Young-diagram inequalities for the SU(3) dimerized J₁–J₂ chain

For each n ∈ ℤ, the sites aₙ and bₙ have three states (colours), P swaps two sites, and

H = Σₙ [4 P(aₙ, bₙ) + 2 P(bₙ, aₙ₊₁) + P(aₙ, aₙ₊₁) + P(bₙ, bₙ₊₁)].

Bound the ground-state energy per cell, e, in exact rationals.

Bounds and percentage ranges are rounded outwards (lower ends down, upper ends up), but values after ≈ are rounded to the nearest. The gap and percentages come from the printed bounds.

Averaged over n, let x = ⟨P(aₙ, bₙ)⟩, y = ⟨P(bₙ, aₙ₊₁)⟩ and z = ⟨P(aₙ, aₙ₊₁) + P(bₙ, bₙ₊₁)⟩/2, so that e = 4x + 2y + 2z. A block here is two groups of sites, with one coupling inside each and one between them. The sum P(A) of all swaps in a group equals Σ(column − row) over the boxes of its Young diagram, which has at most three rows and is written by row lengths. The swaps across are P(A; B) = P(A ∪ B) − P(A) − P(B), and α⊗β → γ gives the diagrams of A, B and A ∪ B. A block's lowest level, averaged over its images under the lattice's symmetries, is a linear inequality on the means, and a linear program combines these.

Single bonds give x ≥ −1, y ≥ −1 and z ≥ −1, so e ≥ −4 − 2 − 2 = −8. Such blocks of three gain nothing in x, y and z alone.

Blocks of up to four sites:
- 2P(a₁, a₂; b₁) − P(a₁, a₂) is least for [11]⊗[1] → [111], at 2(−3 + 1) − (−1) = −3, tied with [2]⊗[1] → [21], so 2x + 2y − z ≥ −3.
- P(a₁, b₂; b₁, a₂) is least for [11]⊗[2] → [211], at −2 + 1 − 1 = −2, tied with [2]⊗[11] → [211] and [2]⊗[2] → [22], so x + z ≥ −1 (the last optimum had −2).
- P(b₁, a₃; a₂, b₂) is least for [11]⊗[2] → [211], at −2 + 1 − 1 = −2, tied with [2]⊗[11] → [211] and [2]⊗[2] → [22], so y + z ≥ −1 (was −2).
Then e = (4/5)(2x + 2y − z) + (12/5)(x + z) + (2/5)(y + z) ≥ −12/5 − 12/5 − 2/5 = −26/5 = −5.2. An optimal point is x = −4/5, y = −4/5, z = −1/5. Such blocks of five or six gain nothing in x, y and z alone.

All two-group blocks of up to six among seven consecutive sites (ordered a₁, b₁, a₂, …), with 9 unknowns, stay at −26/5.

From above, take products of antisymmetrized blocks. A swap is −1 inside one, and between blocks its mean is the chance of equal colours. Periods of 1, 2, 3 and 4 cells were searched.
- Single sites, repeated every three cells: give colour 1 to a₁, b₂, colour 2 to b₁, a₃ and colour 3 to a₂, b₃. Then x = 0, y = 0 and z = 0, so e ≤ 0.
- Pairs, repeated every two cells: antisymmetrize a₁b₁ in colours {1, 2} and a₂b₂ in colours {1, 3}. Then x = −1, y = 1/4 and z = 1/4, so e ≤ −3.
- Up to three sites, repeated every three cells: antisymmetrize a₁b₁a₂ in a singlet and b₂a₃b₃ in a singlet. Then x = (−2×1 + 1/3)/3 = −5/9, y = (−2×1 + 1/3)/3 = −5/9 and z = (−2×1 + 4×1/3)/6 = −1/9, so e ≤ −32/9 ≈ −3.5556.

Numerically, weighted clusters of 9 sites certify e ≥ −4.573 (2 s), and a matrix-product state of bond dimension 32 certifies e ≤ −4.363 (3 s). The gap between the rational bounds −26/5 and −32/9 is 1.644, about 23% of the best upper bound's depth below the infinite-temperature energy of 8/3. By the numerical bounds, the rational lower bound's own error is 38 to 51% of that gap.

The matrix-product state has x = −0.849, y = −0.485 and z = 0.002 (uncertified). Its excess over −26/5 is the sum of each inequality's slack times its multiplier:

inequality | slack | multiplier | product
2x + 2y − z ≥ −3 | 0.330 | 4/5 | 0.264
x + z ≥ −1 | 0.153 | 12/5 | 0.367
y + z ≥ −1 | 0.517 | 2/5 | 0.207

These products, from the rounded means, add up to 0.838.

With coupling J on the z bonds, e = 4x + 2y + 2Jz. The inequalities above give:

J | optimal x, y, z | e ≥
0 to 1/2 | −1, −1/2, 0 | −5
1/2 to 3 | −4/5, −4/5, −1/5 | −24/5 − (2/5)J
3 to 16 | 0, 0, −1 | −2J